Young-diagram inequalities for an SU(3) strip with three sites, five squares and four pentagons per cell

For each n ∈ ℤ, the sites aₙ, bₙ and cₙ have three states (colours), P swaps two sites, and

H = Σₙ [P(aₙ, cₙ) + P(aₙ, aₙ₊₁) + P(cₙ, cₙ₊₁) + P(aₙ, bₙ₊₁) + P(bₙ, cₙ₊₁) + P(cₙ, aₙ₊₂)].

Bound the ground-state energy per cell, e, in exact rationals.

Bounds are rounded outwards (lower ones down, upper ones up), but values after ≈ are rounded to the nearest. The gap and percentages come from the printed bounds.

Averaged over n, let x = ⟨P(aₙ, cₙ)⟩, y = ⟨P(aₙ, aₙ₊₁) + P(cₙ, cₙ₊₁)⟩/2, z = ⟨P(aₙ, bₙ₊₁) + P(bₙ, cₙ₊₁)⟩/2 and u = ⟨P(cₙ, aₙ₊₂)⟩, so that e = x + 2y + 2z + u. A block here is two groups of sites, with one coupling inside each and one between them. The sum P(A) of all swaps in a group equals Σ(column − row) over the boxes of its Young diagram, which has at most three rows and is written by row lengths. The swaps across are P(A; B) = P(A ∪ B) − P(A) − P(B), and α⊗β → γ gives the diagrams of A, B and A ∪ B. A block's lowest level, averaged over its images under the lattice's symmetries, is a linear inequality on the means, and a linear program combines these.

Single bonds give x ≥ −1, y ≥ −1, z ≥ −1 and u ≥ −1, so e ≥ −1 − 2 − 2 − 1 = −6. Such blocks of three gain nothing in x, y, z and u alone.

Blocks of four sites:
- P(c₁, a₂; c₂, a₃) is least for [11]⊗[2] → [211], at −2 + 1 − 1 = −2, tied with [2]⊗[11] → [211] and [2]⊗[2] → [22], so x + 2y + u ≥ −2 (the last optimum had −4).
Then e = (x + 2y + u) + 2z ≥ −2 − 2 = −4. An optimal point is x = −1/2, y = −1/2, z = −1, u = −1/2.

Blocks of five sites:
- P(a₁, c₂, a₃, b₃; a₂) is least for [22]⊗[1] → [221], at −2 − 0 = −2, tied with [31]⊗[1] → [311], so x + 2y + z ≥ −2 (was −5/2).
- P(b₁, c₁, a₂, a₄; c₂) is least for [22]⊗[1] → [221], at −2 − 0 = −2, tied with [31]⊗[1] → [311], so x + y + z + u ≥ −2 (was −5/2).
- P(b₁, c₁, c₃, a₄; c₂) is least for [22]⊗[1] → [221], at −2 − 0 = −2, tied with [31]⊗[1] → [311], so 2y + z + u ≥ −2 (was −5/2).
Then e = (1/3)(x + 2y + z) + (2/3)(x + y + z + u) + (1/3)(2y + z + u) + (2/3)z ≥ −2/3 − 4/3 − 2/3 − 2/3 = −10/3 ≈ −3.3333. An optimal point is x = −1/3, y = −1/3, z = −1, u = −1/3.

Blocks of six sites:
- P(b₁, c₁, a₂, c₃, a₄; c₂) is least for [32]⊗[1] → [321], at 0 − 2 = −2, tied with [41]⊗[1] → [411], so x + 2y + z + u ≥ −2 (was −7/3).
Then e = (x + 2y + z + u) + z ≥ −2 − 1 = −3. An optimal point is x = −1, y = 0, z = −1, u = 0.

All two-group blocks of up to six among nine consecutive sites (ordered a₁, b₁, c₁, a₂, …), with 16 unknowns, stay at −3.

From above, take products of antisymmetrized blocks. A swap is −1 inside one, and between blocks its mean is the chance of equal colours. Periods of 1, 2, 3 and 4 cells were searched.
- Single sites, repeated every two cells: give colour 1 to a₁, b₁, colour 2 to c₁, a₂ and colour 3 to b₂, c₂. Then x = 0, y = 0, z = 0 and u = 0, so e ≤ 0.
- Pairs, repeated every two cells: antisymmetrize a₁b₂ in colours {1, 2} and b₁c₂ in colours {1, 2}; give colour 3 to c₁, a₂. Then x = 0, y = 0, z = (−2×1 + 2×0)/4 = −1/2 and u = 0, so e ≤ −1.
- Up to three sites: nothing lower was found.

Numerically, weighted clusters of 9 sites certify e ≥ −3.023 (0.4 s for the best cluster tried), and a matrix-product state of bond dimension 32 certifies e ≤ −1.994 (5 s). The gap between the rational bounds −3 and −1 is 2.00, about 50% of the best upper bound's depth below the infinite-temperature energy of 2.

The matrix-product state has x = −0.194, y = −0.215, z = −0.679 and u = −0.014 (uncertified).

With coupling J on the u bonds, e = x + 2y + 2z + Ju. The inequalities above give:

J | optimal x, y, z, u | e ≥
0 to 1 | −1, 0, −1, 0 | −3
1 to 4 | 0, 0, −1, −1 | −2 − J